When do the charges 1 and −3 bind the state (0,2,1)?

An electron in ℝ³ has H = −½Δ − 1/r_A + 3/r_B in atomic units, with A and B fixed R apart. In ξ = (r_A+r_B)/R and η = (r_B−r_A)/R, that state has axial angular momentum m = 1, no node in ξ and 2 nodes in η. We enclose the critical distance R* beyond which its energy E is negative.

Bounds are rounded outwards (lower ones down, upper ones up). Gaps and percentages come from the printed bounds, and the last table's shares are rounded down.

Far apart it is A's n = 4 parabolic state with n₁ = 0 and n₂ = 2, and E ≈ −1/32 + 3/R + 36/R², whose first two terms cancel at R = 96. By scaling, a level once bound stays so as R grows. At zero energy, 2r_Ar_B·H splits into X = −∂(ξ²−1)∂ + 1/(ξ²−1) + 2Rξ and Y = −∂(1−η²)∂ + 1/(1−η²) − 4Rη. The state is bound exactly when X's lowest eigenvalue α and Y's third β have α + β < 0.
Put κ² = 4R and x = κ(ξ−1). Expand in Laguerre functions, f = √x e^(−x/2) Σ cₖLₖ⁽¹⁾(x), whose squared norms go as the binomials C(k+1,1). X is the diagonal κ(2k+2) + κ²/2 + ¼, plus D†D with D = x d/dx + ½, minus 0.5κ/(x+2κ). D†D is a sum of squares, Σ ¼C(k+1,1)[k·cₖ₋₁ − (k+2)cₖ₊₁]². The last term is −1/4 plus more squares, since f²x/(x+2κ) is the minimum of (f−d)² + xd²/(2κ) over a second series d with coefficients dₖ. On series Σ (2l+1)uₗPₗ⁽¹⁾(η) of associated Legendre functions, Y has the form Σ C(l+1,2)[(2l+1)(l²+l−4R)uₗ² + 4R(l+2)(uₗ−uₗ₊₁)²]. Dropping squares lowers every eigenvalue, setting coefficients to zero raises it, and the negative pivots of Gaussian elimination count a form's negative eigenvalues. Forms are shown rounded, but their pivots come from the exact ones.

Take κ = 19, so R = 90.25, and drop the squares that reach k ≥ 2 or l ≥ 14. X − 215 leaves a tail ≥ 79.5 and
3.5c₀² + 83c₁² + 0.25(2c₁)² + 0.25(c₀ − d₀)² + 0.5(c₁ − d₁)² + 0.01316(d₀ − d₁)²,
with the pivots 0.263 (d₀), 3.51 (c₀), 0.512 (d₁), 84.0 (c₁), so α ≥ 215. Y + 215 leaves a tail ≥ 64.0 and this matrix:
l | diagonal | to l+1 | pivot
1 | 651 | −1083 | 651
2 | 3315 | −4332 | 1513
3 | 9534 | −10830 | −2867
4 | 21150 | −21660 | 62065
5 | 40425 | −37905 | 32866
6 | 70161 | −60648 | 26444
7 | 113820 | −90972 | −25272
8 | 175644 | −129960 | 503123
9 | 260775 | −178695 | 227205
10 | 375375 | −238260 | 234833
11 | 526746 | −309738 | 285009
12 | 723450 | −394212 | 386837
13 | 482664 | – | 80937
With 2 negative pivots, β ≥ −215, so R* ≥ 90.25.

Take κ = 22, so R = 121, and zero the coefficients with k ≥ 2 or l ≥ 14. X − 290 leaves the form
−4c₀² + 80c₁² + 0.25(2c₁)² + 0.5c₀² + 0.75(2c₁)² + 0.25(c₀ − d₀)² + 0.5(c₁ − d₁)² + 0.01136(d₀ − d₁)² + 0.03409d₁²,
with the pivots 0.261 (d₀), −3.49 (c₀), 0.545 (d₁), 84.0 (c₁), so α < 290. Y + 290 leaves this matrix:
l | diagonal | to l+1 | pivot
1 | 876 | −1452 | 876
2 | 4440 | −5808 | 2033
3 | 12684 | −14520 | −3907
4 | 27900 | −29040 | 81869
5 | 52800 | −50820 | 42499
6 | 90636 | −81312 | 29866
7 | 145320 | −121968 | −76057
8 | 221544 | −174240 | 417136
9 | 324900 | −239580 | 252119
10 | 462000 | −319440 | 234335
11 | 640596 | −415272 | 205144
12 | 869700 | −528528 | 29065
13 | 1159704 | – | −8.45×10⁶
With 3 negative pivots, β < −290, so R* < 121.

With R tuned, longer cuts close in on R*:
Laguerre terms | Legendre terms | R* ≥ | R* < | gap/R* | time
2 | 4 | 32.3 | none | – | 10 ms
2 | 7 | 50.1 | none | – | 10 ms
2 | 10 | 84 | 189 | 99% | 10 ms
2 | 13 | 97 | 110 | 12% | 10 ms
2 | 16 | 105.02 | 105.90 | 0.83% | 10 ms
3 | 19 | 105.8009 | 105.8030 | 0.0020% | 20 ms
3 | 22 | 105.80225 | 105.80258 | 0.00031% | 20 ms
4 | 22 | 105.80225 | 105.80258 | 0.00031% | 20 ms
6 | 22 | 105.802566 | 105.802569 | 2.8×10⁻⁶% | 30 ms
The estimate 96 was 9.3% too small.

Past 106, separation at E < 0 encloses the energy:
R | E | share of −1/32, at least | large-R series
120 | [−0.00392, −0.00391] | 12% | −0.00375
140 | [−0.00806, −0.00805] | 25% | −0.00798
170 | [−0.0124, −0.0123] | 39% | −0.0124
210 | [−0.0162, −0.0161] | 51% | −0.0161
320 | [−0.0216, −0.0215] | 68% | −0.0215
530 | [−0.0255, −0.0254] | 81% | −0.0255